Ground state of a quantum tree with six Dirichlet ends

The wires are AC, AD, DO of length 2; BE, DG, BO, EO of length 3; AB, EF, FH, FI, AO, IO, IO of length 6. On each, the Hamiltonian is −d²/dx². At an end marked O, ψ = 0. At the vertices A to I, ψ is continuous and its outgoing slopes add up to zero. Bound the lowest level λ₁.

Bounds are rounded outwards (lower ones down, upper ones up), and the tabulated energies are rounded up. Gaps come from the printed bounds.

The total length is 60, and cutting AC, DG or FH would isolate a part from O, so rearrangement onto an interval with one free end gives λ₁ ≥ π²/14400 ≥ 0.000685.

The torsion function w solves −w″ = 1. Its vertex values, named after the vertices, obey Σ(own − neighbour's)/ℓ = Σℓ/2, summed over a vertex's wires, of lengths ℓ:

8A − B − 3C − 3D = 48
−A + 5B − 2E = 36
−A + C = 2
−3A + 8D − 2G = 21
−2B + 5E − F = 36
−E + 3F − H − I = 54
−2D + 2G = 9
−F + H = 18
−F + 3I = 54

So (A, B, C, D, E, F, G, H, I) = (15804, 14880, 16976, 10832, 18750, 42894, 13469, 53442, 24846)/586.

wire | ℓ | w, with x from the first end | maximum | ∫w | ∫w²
AB | 6 | 7902/293 + 802x/293 − x²/2 | 30.72 at x = 802/293 | 175.1 | 5121.2
AC | 2 | 7902/293 + 2x − x²/2 | 28.97 at C | 56.6 | 1602.8
AD | 2 | 7902/293 − 950x/293 − x²/2 | 26.97 at A | 46.1 | 1075.6
BE | 3 | 7440/293 + 2169x/586 − x²/2 | 32.00 at E | 88.3 | 2612.2
DG | 3 | 5416/293 + 3x − x²/2 | 22.98 at G | 64.5 | 1390.2
EF | 6 | 9375/293 + 2891x/293 − x²/2 | 73.20 at F | 333.6 | 19405.9
FH | 6 | 21447/293 + 6x − x²/2 | 91.20 at H | 511.2 | 43724.9
FI | 6 | 21447/293 − 625x/293 − x²/2 | 73.20 at F | 364.8 | 22663.9
AO | 6 | 7902/293 − 438x/293 − x²/2 | 26.97 at A | 98.9 | 2004.9
BO | 3 | 7440/293 − 4081x/586 − x²/2 | 25.39 at B | 40.3 | 703.9
DO | 2 | 5416/293 − 2415x/293 − x²/2 | 18.48 at D | 19.2 | 240.4
EO | 3 | 9375/293 − 5371x/586 − x²/2 | 32.00 at E | 50.2 | 1097.8
IO | 6 | 12423/293 − 2383x/586 − x²/2 | 42.40 at I | 145.2 | 4423.4
IO | 6 | 12423/293 − 2383x/586 − x²/2 | 42.40 at I | 145.2 | 4423.4

For a positive function, the least value of −w″/w is a lower bound (Barta), so λ₁ ≥ 1/max w ≥ 0.01096. As a trial state, w gives λ₁ ≤ ∫w/∫w² ≈ 2139.2/110491, at most 0.01937.

A bound on λ₂ comes from the trace of the Green function. Between vertices it is the inverse R of the conductance matrix, and 293R has the lower triangle

A: 540
B: 132 462
C: 540 132 1126
D: 270 66 270 428
E: 60 210 60 30 495
F: 36 126 36 18 297 1233
G: 270 66 270 428 30 18 1307
H: 36 126 36 18 297 1233 18 2991
I: 12 42 12 6 99 411 6 411 723

Setting ψ = 0 at all vertices lowers no level, and reduces Σ1/λₙ by T = Σℓ(Rᵤᵤ + Rᵤᵥ + Rᵥᵥ)/3 = (6804 + 4412 + 2476 + 3501 + 6489 + 12150 + 32742 + 14202 + 3240 + 1386 + 856 + 1485 + 4338 + 4338)/879 = 98419/879. It leaves the lowest levels π²/36 and π²/36. So 1/λ₁ ≤ T + 36/π², or λ₁ ≥ 0.008649, and 1/λ₂ ≤ T + 72/π² − 1/0.01937, or λ₂ ≥ 0.0147. That fails to clear 0.01937.

Grounding one more vertex (ψ = 0 there) gives a lowest level of at most λ₂. The new torsion function peaks at 447/5 for A, 927/11 for B, 90.27 for C, 90.42 for D, 72 for E, 26.83 for F, 90.88 for G, 37.69 for H and 67.10 for I. With F grounded it has A = 3402/137, B = 2454/137, C = 3676/137, D = 2386/137, E = 1968/137, G = 6005/274, H = 18, I = 18 and peaks at C, so Barta gives λ₂ ≥ 0.0372.

The energy of w is 2139.2/110491 ≈ 0.01936, and its variance is 60/110491 − 0.01936² ≈ 0.0001682. Temple's bound is 0.01936 − 0.0001682/(0.0372 − 0.01936), so λ₁ ≥ 0.00993, no better than Barta's 0.01096. Each further step solves −v″ = w and replaces w by v. The table gives its energy and variance, and Temple's bound both with λ₂ ≥ 0.0372 and with λ₂ ≥ 0.0488, which an exact count of levels proves.

step | upper | variance | lower, with 0.0372 | with 0.0488 | smaller gap/upper | time so far
1 | 0.019361 | 0.0001682 | 0.00993 | 0.01364 | 30% | <1 ms
2 | 0.01666 | 1.10×10⁻⁵ | 0.01612 | 0.01631 | 2.1% | 3 ms
3 | 0.0163718 | 1.142×10⁻⁶ | 0.016316 | 0.016336 | 0.22% | 5 ms
4 | 0.0163414 | 1.23×10⁻⁷ | 0.0163355 | 0.0163376 | 0.023% | 8 ms